A strict-correlation bound on the ground state of five electrons hopping on 9 sites of a triangular lattice

A finite lattice model has five spin-½ electrons, at most two per site. Along two unit vectors at 60°, the sites are A (2,0), B (2,1), C (1,2), D (2,2), E (3,2), F (0,3), G (1,3), H (2,3), J (3,3):

   A
    B
   C D E
  F G H J

The Coulomb pair energy 100/r is rounded to w = 100, 58, 50, 38, 33, 28 at squared distances r² = 1, 3, 4, 7, 9, 13. A pair on one site has w = 300. A uniform field, adding 10 per unit of the first coordinate, gives the rounded site energies v = A 20, B 20, C 10, D 20, E 30, F 0, G 10, H 20, J 30. With n_i counting the particles on site i, the Hamiltonian is Ĥ = T + Σ v_i n_i + W, where W is the total repulsion and T hops with amplitude −t = −5 along the bonds AB, BC, BD, CD, CF, CG, DE, DG, DH, EH, EJ, FG, GH, HJ. E₀ is its lowest eigenvalue.

Bounds are rounded outwards (lower ones down, upper ones up). Gaps come from the printed numbers.

The pair energies are
    A   B   C   D   E   F   G   H   J
A 300 100  58  50  38  38  38  33  28
B     300 100 100  58  50  58  50  38
C         300 100  50 100 100  58  38
D             300 100  58 100 100  58
E                 300  38  58 100 100
F                     300 100  50  33
G                         300 100  50
H                             300 100
J                                 300

Upper bounds. Without hopping, the best configuration (list of occupied sites) is ABFHJ, with repulsion 100 + 38 + 33 + 28 + 50 + 50 + 38 + 50 + 33 + 100 = 520 and site energy 90, so E₀ ≤ 610. A trial vector from diagonalizing 3024 states of least |S_z| gives E₀ ≤ 594.57, with ⟨n⟩ = A 1.00, B 0.34, C 0.47, D 0.09, E 0.52, F 0.99, G 0.21, H 0.41, J 0.97. Gaps are relative to the 15.43 that hopping gains.

Lower bounds. For any potential u, Ĥ = (T + Σ (v_i + u_i) n_i) + (W − Σ u_i n_i). The first part describes free fermions, and is at least the sum of its lowest filled levels, which are rounded down here. The second is classical, and is at least its minimum over the 882 configurations.
1. Take u = 0. The filled levels sum to −2·6.64 + 2·4.39 + 10.83 = 6.33. The classical minimum is 520, at ABFHJ. So E₀ ≥ 526.33 (gap 442%).
2. Take u = −v, which leaves bare hopping. The filled levels sum to −2·17.95 − 2·9.40 − 5.38 = −60.08. The classical minimum is 520 + 90 = 610, at ABFHJ. So E₀ ≥ 549.92 (gap 289%).
3. Take the mean field of the trial occupations, Σ_{j≠i} w_ij ⟨n_j⟩ + 150⟨n_i⟩, rounded and shifted: u = (0, 34, 56, 50, 34, 27, 42, 45, 24). The filled levels sum to 2·19.25 + 2·25.03 + 44.99 = 133.55. The classical minimum is 521 − 141 = 380, at ACEFJ. So E₀ ≥ 513.55 (gap 525%).
4. Maximize over u, which is Kohn–Sham theory with the strictly correlated functional, and round: u = (8, 16, 31, 38, 6, 29, 31, 20, 0). The filled levels sum to 2·21.48 + 2·24.51 + 25.88 = 117.86. The classical minimum is 520 − 73 = 447, at ABFHJ (tied with ACEFJ, ADFGJ and AEFGJ). So E₀ ≥ 564.86 (gap 193%).

Before u is rounded, mixtures of the free ground states and of the classical minima share one density, A 1.00, B 0.39, C 0.33, D 0.10, E 0.51, F 1.00, G 0.29, H 0.39, J 1.00 (uncertified; rounding makes them total 5.01). The determinant of the filled levels is itself a trial state, with energy at most 754.6, which is worse than not hopping at all. The gap of 29.71 has two sources: the trial vector lies 24.02 above step 4's sum of levels and 5.69 above its classical minimum. Eight of the vector's likeliest configurations are
configuration | repulsion W | Σu | W − Σu above its minimum | probability
ACEFJ | 521 | 74 | 0 | 0.260
ABFHJ | 520 | 73 | 0 | 0.192
ACFHJ | 536 | 88 | 1 | 0.156
AEFGJ | 521 | 74 | 0 | 0.122
ABEFJ | 521 | 59 | 15 | 0.071
ABFGJ | 533 | 84 | 2 | 0.045
ADEFJ | 541 | 81 | 13 | 0.023
ADFHJ | 548 | 95 | 6 | 0.021

Changing the hopping, with u optimized anew and each gap relative to that hopping's gain:
t | E₀ ≥, with u = 0 | E₀ ≥, best u | E₀ ≤ | gap
2 | 545.0 | 593.03 | 606.72 | 417%
5 | 526.3 | 564.86 | 594.57 | 193%
20 | 364.2 | 416.04 | 489.20 | 61%
50 | 7.4 | 91.51 | 196.45 | 25%
200 | −1792.4 | −1674.80 | −1532.62 | 6.6%